The order of the low levels of BHe₂⁷⁺ (line with spacings R and 3R/2, R = 0.8 bohr)

Two electrons move in the continuum around fixed nuclei: He(1), He(2) and B lie on a line in that order, with spacings R and 3R/2, where R = 0.8. In atomic units Ĥ = h₁ + h₂ + 1/r₁₂, with h = −∇²/2 − 2/r_He(1) − 2/r_He(2) − 5/r_B. Energies omit the nuclear repulsion, 4/0.8 + 10/1.2 + 10/2 ≈ 18.333. The point group is C∞v, of whose rotations about the z axis only multiples of 45° are used to sort the states. Levels are numbered 1¹Σ⁺, 2¹Σ⁺, … in each sector. How much of their order can be proved?

Bounds are rounded outwards (lower ones down, upper ones up). Gaps come from the printed numbers.

The states of h below −2.14 are counted by the eigenvalues above 1 of its Birman–Schwinger kernel. Expanding that in 1950 Sturmians, with a bound on the rest, shows that eigenvalue number 26 is at most 0.977, so there are only 25: 9×σ + 5×π + 2×δ + φ. Gaussian orbitals |i⟩ approximate those, and 3×σ + 2×π more allow for correlation. Bounds on their residuals prove h ≥ Σ eᵢ|i⟩⟨i| − 2.14(1 − P), where P projects on all 32. These are the main ones used below, with their radius about the centre of charge, their mean inverse distance from each kind of centre (which shows where they sit) and their e:

orbital | √⟨r²⟩ | ⟨1/r_He(1)⟩ | ⟨1/r_He(2)⟩ | ⟨1/r_B⟩ | e
1σ | 0.778 | 0.50 | 0.85 | 4.99 | −15.184
2σ | 0.862 | 1.38 | 2.30 | 0.90 | −8.422
3σ | 1.20 | 1.75 | 1.21 | 0.98 | −6.058
1π | 1.11 | 0.57 | 0.87 | 1.25 | −5.696
4σ | 1.5 | 0.41 | 0.60 | 1.32 | −5.031
2π | 1.4 | 0.82 | 0.93 | 0.79 | −4.219
5σ | 1.5 | 0.89 | 1.28 | 0.84 | −4.181

Without repulsion a configuration has its bare energy, the sum of its e. A state with an electron outside P is only known to lie above −15.184 − 2.14 = −17.324, a ceiling on every bound from these orbitals. Bazley's projection restores part of the repulsion: by Cauchy–Schwarz, 1/r₁₂ is at least the operator that is (Q r₁₂ Q)⁻¹ on a set Q of configurations and 0 elsewhere, so that replacement lowers every level. Here Q holds all 1024 products, and the true Ĥ in the same space gives upper bounds (41 s). Each gap is relative to the level's distance below the one-electron ion at −15.182.

level | leading configuration (uncertified) | its bare energy | lower | upper | gap
1¹Σ⁺ | (1σ)² 98% | −15.184 − 15.184 = −30.368 | −27.720 | −27.392 | 2.7%
1³Σ⁺ | 1σ 2σ 99% | −15.184 − 8.422 = −23.606 | −22.814 | −22.797 | 0.22%
2¹Σ⁺ | 1σ 2σ 97% | −15.184 − 8.422 = −23.606 | −22.773 | −22.739 | 0.45%
2³Σ⁺ | 1σ 3σ 97% | −15.184 − 6.058 = −21.242 | −20.452 | −20.421 | 0.59%
3¹Σ⁺ | 1σ 3σ 94% | −15.184 − 6.058 = −21.242 | −20.375 | −20.306 | 1.3%
1³Π | 1σ 1π 95% | −15.184 − 5.696 = −20.880 | −19.848 | −19.819 | 0.63%
1¹Π | 1σ 1π 92% | −15.184 − 5.696 = −20.880 | −19.777 | −19.723 | 1.2%
3³Σ⁺ | 1σ 4σ 95% | −15.184 − 5.031 = −20.215 | −19.249 | −19.221 | 0.69%
4¹Σ⁺ | 1σ 4σ 89% | −15.184 − 5.031 = −20.215 | −19.144 | −19.067 | 2.0%
2³Π | 1σ 2π 94% | −15.184 − 4.219 = −19.403 | −18.686 | −18.658 | 0.81%
2¹Π | 1σ 2π 90% | −15.184 − 4.219 = −19.403 | −18.647 | −18.598 | 1.4%
4³Σ⁺ | 1σ 5σ 90% | −15.184 − 4.181 = −19.365 | −18.635 | −18.588 | 1.4%
5¹Σ⁺ | 1σ 5σ 83% | −15.184 − 4.181 = −19.365 | −18.601 | −18.532 | 2.1%

The same calculation puts every other level at −17.968 or above, so exactly 5·1 + 2·2 + 4·3 + 2·6 = 33 states lie lower, counting each level's spin and spatial degeneracy. The proved order is 1¹Σ⁺ < 1³Σ⁺ < 2¹Σ⁺ < 2³Σ⁺ < 3¹Σ⁺ < 1³Π < 1¹Π < 3³Σ⁺ < 4¹Σ⁺ < 2³Π < {2¹Π, 4³Σ⁺, 5¹Σ⁺}, with overlapping enclosures in braces.

Separate Temple–Lehmann bounds with correlated Gaussians narrow 1¹Σ⁺ to [−27.4102989, −27.4102492], 1³Σ⁺ to [−22.798788, −22.798604] and 1³Π to [−19.82454, −19.82323].

Where one configuration makes up at least half of both a triplet and a singlet of the same symmetry, the best of these enclosures test Hund's rule. The means are those of the pure configuration in each spin:

configuration | levels | ⟨r₁₂⟩ | ⟨1/r₁₂⟩ | singlet − triplet | lower level
1σ 2σ | 1³Σ⁺, 2¹Σ⁺ | 1.37, 1.35 | 0.830, 0.906 | [0.025604, 0.059788] | triplet
1σ 3σ | 2³Σ⁺, 3¹Σ⁺ | 1.57, 1.54 | 0.840, 0.982 | [0.046, 0.146] | triplet
1σ 1π | 1³Π, 1¹Π | 1.07, 1.01 | 1.13, 1.30 | [0.04623, 0.10154] | triplet
1σ 4σ | 3³Σ⁺, 4¹Σ⁺ | 1.14, 1.11 | 1.05, 1.26 | [0.077, 0.182] | triplet
1σ 2π | 2³Π, 2¹Π | 1.66, 1.64 | 0.745, 0.801 | [0.011, 0.088] | triplet
1σ 5σ | 4³Σ⁺, 5¹Σ⁺ | 1.65, 1.64 | 0.788, 0.852 | [−0.013, 0.103] | undecided